The two lowest ³D° levels of He, with all forces screened at κ = 0.04

Two electrons move in continuous space around a fixed nucleus of charge 2. In atomic units,
H = p₁²/2 + p₂²/2 − 2exp(−0.04r₁)/r₁ − 2exp(−0.04r₂)/r₂ + exp(−0.04r₁₂)/r₁₂.
The ³D° sector has L = 2, odd parity and antisymmetry in the positions of 1 and 2. It has no s orbitals, so its continuum starts at E∞, the screened 2p energy of He⁺. Enclose its lowest levels E₁ ≤ E₂, relative to the binding energies Bₖ = E∞ − Eₖ, taking the bound on E₃ from a homotopy.

Bounds and the final ranges are rounded outwards (lower ends down, upper ends up), but Ritz values along the path to the nearest. Gaps, shortfalls and margins come from the printed numbers, unless stated otherwise.

The start. Dropping exp(−0.04r₁₂)/r₁₂ leaves H(0), two electrons in −2exp(−0.04r)/r. Counting nodes in interval arithmetic gives −0.4238535928 ≤ E∞ ≤ −0.4238535926. Every other orbital with l ≥ 1 lies above −0.16, and twice that exceeds E∞, so below E∞ one electron stays in 2p. Screening raises a level by between 0 and 0.08:
orbital | Coulomb | screened ≥ | Coulomb + 0.08
3d | −0.2222222 | −0.1500606 | −0.1422222
4d | −0.1250000 | −0.0597607 | −0.0450000
5d | −0.0800000 | −0.0226767 | 0
6d | −0.0555556 | −0.0067411 | 0.0244444
7d | −0.0408163 | −0.0007696 | 0.0391837
Adding E∞, the lowest ³D° levels of H(0) are at least −0.573915 (2p3d), −0.483615 (2p4d), −0.446531 (2p5d), −0.430595 (2p6d) and −0.424624 (2p7d).

The homotopy. H(t) = H(0) + t exp(−0.04r₁₂)/r₁₂ increases with t, so a lower bound on a level holds for all later t. Each step picks a t at which level j is still under the known bound ρ on level j + 1, and bounds level j by Temple's inequality, Eⱼ ≥ ⟨H⟩ − σ²/(ρ − ⟨H⟩), for a function of 129 terms with variance σ². It starts from H(0)'s level 5, and rounds each bound down:
t | known | ⟨H(t)⟩ | σ² | new
0.475 | E₅ ≥ −0.424624 | −0.4247128 | 8.36e-9 | E₄ ≥ −0.424807
0.875 | E₄ ≥ −0.424807 | −0.4248832 | 6.40e-9 | E₃ ≥ −0.424968
So the index falls from 5 to 3, and that level's Ritz value at t = 1 is −0.423975.

The lowest Ritz values along the path, in the homotopy's space of 129 terms, with – for those above E∞:
t | E₁ | E₂ | E₃ | E₄
0 | −0.573914 | −0.483614 | −0.446530 | −0.430594
0.25 | −0.534238 | −0.465060 | −0.437696 | −0.426865
0.5 | −0.500255 | −0.449737 | −0.430947 | −0.424545
0.75 | −0.472093 | −0.437809 | −0.426354 | –
1 | −0.449927 | −0.429407 | −0.423975 | –

Temple and Lehmann. Take the bound on E₃ as ρ = −0.424968. No level lies between E₂ and ρ, so (H − E₂)(H + 0.424968) ≥ 0. Any ψ with ⟨H⟩ < −0.424968 and variance σ² then gives E₂ ≥ ⟨H⟩ − σ²/(−0.424968 − ⟨H⟩). Temple's bound uses the second Rayleigh–Ritz function, and Lehmann's the function that maximizes the right-hand side, among
ψ = [Aw₂P(Ω) + Aw₁P(Ω − 2)] exp(−r₁ − 0.33r₂) + Aw₂P(Ω − 2) exp(−1.5r₁ − 1.5r₂) − (1 ↔ 2),
where wⱼ = xⱼ + iyⱼ, A = w₁z₂ − z₁w₂, and each P(n) is any polynomial of degree n in r₁, r₂, r₁₂ (absent for n < 0). The table gives the Ritz upper bound, that function's variance, the two lower bounds, and the gap from Lehmann to Ritz.
Ω | terms | Ritz | σ² | Temple | Lehmann | gap/B₂ | seconds
1 | 4 | −0.4205 | 0.00108 | – | – | – | 0.1
2 | 12 | −0.427257 | 1.98e-4 | −0.514 | −0.450 | 4.1 | 0.4
3 | 28 | −0.428864 | 8.47e-5 | −0.451 | −0.4341 | 0.94 | 0.7
4 | 55 | −0.429270 | 2.65e-5 | −0.4355 | −0.42998 | 0.13 | 1
5 | 96 | −0.429374 | 9.31e-6 | −0.4315 | −0.42950 | 0.023 | 3
6 | 154 | −0.429399 | 2.55e-6 | −0.42998 | −0.429422 | 0.0041 | 6
Up to Ω = 1 the Ritz value exceeds −0.424968, so no lower bound is given. Interval arithmetic certifies −0.429422 ≤ E₂ ≤ −0.429399, and the upper bound gives the scale B₂ ≈ 0.005545.

Where the slack in E₂ is. By quadrature, each range of the larger distance holds these shares of the Ritz function's probability and variance:
max(r₁, r₂) | probability at Ω = 5 | σ² at Ω = 2 | σ² at Ω = 5
below 1 | < 0.1% | 4.2% | 34.0%
1 to 5 | 2.1% | 58.0% | 42.0%
5 to 20 | 25.0% | 27.4% | 16.0%
20 to 60 | 72.9% | 10.4% | 7.9%
above 60 | < 0.1% | < 0.1% | 0.1%

Level 1. The lower bound on E₂, rounded down, now serves as ρ = −0.4295, with
ψ = [Aw₂P(Ω) + Aw₁P(Ω − 2)] exp(−r₁ − 0.43r₂) + Aw₂P(Ω − 2) exp(−1.5r₁ − 1.5r₂) − (1 ↔ 2).
Ω | terms | Ritz | σ² | Temple | Lehmann | gap/B₁ | seconds
0 | 1 | −0.4448 | 0.00134 | −0.533 | −0.533 | 3.4 | 0.07
1 | 4 | −0.4492 | 1.89e-4 | −0.4588 | −0.4587 | 0.36 | 0.1
2 | 12 | −0.4498 | 3.75e-5 | −0.4517 | −0.4511 | 0.050 | 0.5
3 | 28 | −0.44992 | 4.39e-6 | −0.45014 | −0.45006 | 0.0054 | 0.8
4 | 55 | −0.449926 | 5.22e-7 | −0.449952 | −0.449938 | 4.6e-4 | 1
5 | 96 | −0.44992673 | 3.43e-8 | −0.4499285 | −0.44992749 | 2.9e-5 | 3
6 | 154 | −0.449926751 | 2.53e-9 | −0.44992688 | −0.449926794 | 1.6e-6 | 6
So −0.449926794 ≤ E₁ ≤ −0.449926751, and the upper bound gives the scale B₁ ≈ 0.02607.

A certificate of 8 terms:
ψ = (1 + 0.19r₁₂ + 0.017r₂² − 0.018r₁r₂ − 0.027r₂r₁₂ + 0.018r₁r₁₂ + 0.0011r₂²r₁₂) Aw₂ exp(−r₁ − 0.43r₂) + (0.64r₁₂) Aw₂ exp(−1.5r₁ − 1.5r₂) − (1 ↔ 2)
has ⟨H⟩ ≈ −0.449822 and σ² ≈ 1.57e-5. Subtracting 1.57e-5/0.020322 gives E₁ ≥ −0.45060, which is 0.026 B₁ short of the upper bound. Refitting without each term in turn, with unrounded coefficients, multiplies the shortfall by 11, 6.3, 16, 4.4, 3.5, 4.6, 2.2, 1.4.

Uncertified moments of three trial functions for E₁, where a cusp is the mean logarithmic slope of ψ/A at contact:
function | Ritz, Ω = 2 | Lehmann, Ω = 2 | Ritz, Ω = 6
⟨r₁⟩ = ⟨r₂⟩ | 6.410 | 6.408 | 6.482
⟨r₁₂⟩ | 10.68 | 10.68 | 10.82
⟨1/r₁₂⟩ | 0.1096 | 0.1088 | 0.1090
cusp in r₁ (Kato's value: −1) | −0.9981 | −0.9984 | −1.000

What the starting level buys:
start at t = 0 | steps in t | E₃ ≥ | margin over E₂'s upper bound, in B₂
E₃ ≥ −0.446531 | none | −0.446531 | too low
E₄ ≥ −0.430595 | 0.51 | −0.430934 | too low
E₅ ≥ −0.424624 | 0.475, 0.875 | −0.424968 | 0.80

What follows. One unit of energy is about 27.211 eV, and the approximate values come from the lower ends. The last 2 columns show how far each lower bound falls short of the best upper one, divided by that level's scale.
k | Bₖ | ≈ Bₖ in eV | H(0) | Lehmann
1 | 0.026073158 to 0.026073202 | 0.709 | 4.8 | 1.6e-6
2 | 0.005545 to 0.005569 | 0.151 | 9.8 | 0.0041
The third ³D° level is bound by at most 0.0012.